A strict-correlation bound on the ground state of three electrons hopping on 8 sites of a triangular lattice

A finite lattice model has three spin-½ electrons, at most two per site. Along two unit vectors at 60°, the sites are A (3,0), B (2,1), C (3,1), D (0,2), E (1,2), F (2,2), G (3,2), H (1,3):

      A
     B C
  D E F G
     H

The Coulomb pair energy 120/r is rounded to w = 120, 69, 60, 45, 40 at squared distances r² = 1, 3, 4, 7, 9. A pair on one site has w = 240. With n_i counting the particles on site i, the Hamiltonian is Ĥ = T + W, where W is the total repulsion and T hops with amplitude −t = −20 along the bonds AB, AC, BC, BE, BF, CF, CG, DE, EF, EH, FG, FH. E₀ is its lowest eigenvalue.

Bounds are rounded outwards (lower ones down, upper ones up). Gaps come from the printed numbers.

The pair energies are
    A   B   C   D   E   F   G   H
A 240 120 120  45  60  69  60  45
B     240 120  69 120 120  69  69
C         240  45  69 120 120  60
D             240 120  60  40  69
E                 240 120  60 120
F                     240 120 120
G                         240  69
H                             240

Upper bounds. Without hopping, the best configuration (list of occupied sites) is ADG, with repulsion 45 + 60 + 40 = 145, so E₀ ≤ 145. A trial vector from diagonalizing 224 states of least |S_z| gives E₀ ≤ 80.18, with ⟨n⟩ = A 0.50, B 0.23, C 0.33, D 0.87, E 0.17, F 0.31, G 0.43, H 0.17 (rounding makes them total 3.01). Gaps are relative to the 64.82 that hopping gains.

Lower bounds. For any potential u, Ĥ = (T + Σ u_i n_i) + (W − Σ u_i n_i). The first part describes free fermions, and is at least the sum of its lowest filled levels, which are rounded down here. The second is classical, and is at least its minimum over the 112 configurations.
1. Take u = 0. The filled levels sum to −2·69.68 − 29.26 = −168.62. The classical minimum is 145, at ADG. So E₀ ≥ −23.62 (gap 160%).
2. Take the mean field of the trial occupations, Σ_{j≠i} w_ij ⟨n_j⟩ + 120⟨n_i⟩, rounded and shifted: u = (5, 60, 51, 0, 63, 58, 5, 0). The filled levels sum to −2·31.55 − 11.04 = −74.14. The classical minimum is 180 − 73 = 107, at AEG. So E₀ ≥ 32.86 (gap 73%).
3. Maximize over u, which is Kohn–Sham theory with the strictly correlated functional, and round: u = (8, 70, 59, 0, 63, 68, 10, 17). The filled levels sum to −2·24.12 − 6.95 = −55.19. The classical minimum is 174 − 76 = 98, at ADF (tied with BDG, CDF and CDH). So E₀ ≥ 42.81 (gap 58%).

Before u is rounded, mixtures of the free ground states and of the classical minima share one density, A 0.48, B 0.20, C 0.32, D 0.76, E 0.24, F 0.29, G 0.44, H 0.27 (uncertified). The determinant of the filled levels is itself a trial state, with energy at most 113.2. The gap of 37.37 has two sources: the trial vector lies 12.37 above step 3's sum of levels and 25.00 above its classical minimum. Eight of the vector's likeliest configurations are
configuration | repulsion W | Σu | W − Σu above its minimum | probability
ADG | 45 + 60 + 40 = 145 | 18 | 29 | 0.152
ADF | 45 + 69 + 60 = 174 | 76 | 0 | 0.124
BDG | 69 + 69 + 40 = 178 | 80 | 0 | 0.081
CDF | 45 + 120 + 60 = 225 | 127 | 0 | 0.063
ADH | 45 + 45 + 69 = 159 | 25 | 36 | 0.052
CDG | 45 + 120 + 40 = 205 | 69 | 38 | 0.051
CDH | 45 + 60 + 69 = 174 | 76 | 0 | 0.047
ACD | 120 + 45 + 45 = 210 | 67 | 45 | 0.045

Changing the hopping, with u optimized anew and each gap relative to that hopping's gain:
t | E₀ ≥, with u = 0 | E₀ ≥, best u | E₀ ≤ | gap
2 | 128.1 | 143.91 | 144.49 | 114%
8 | 77.5 | 122.11 | 135.59 | 143%
20 | −23.7 | 42.81 | 80.18 | 58%
80 | −529.5 | −433.94 | −378.00 | 11%
200 | −1541.2 | −1440.08 | −1378.60 | 4.0%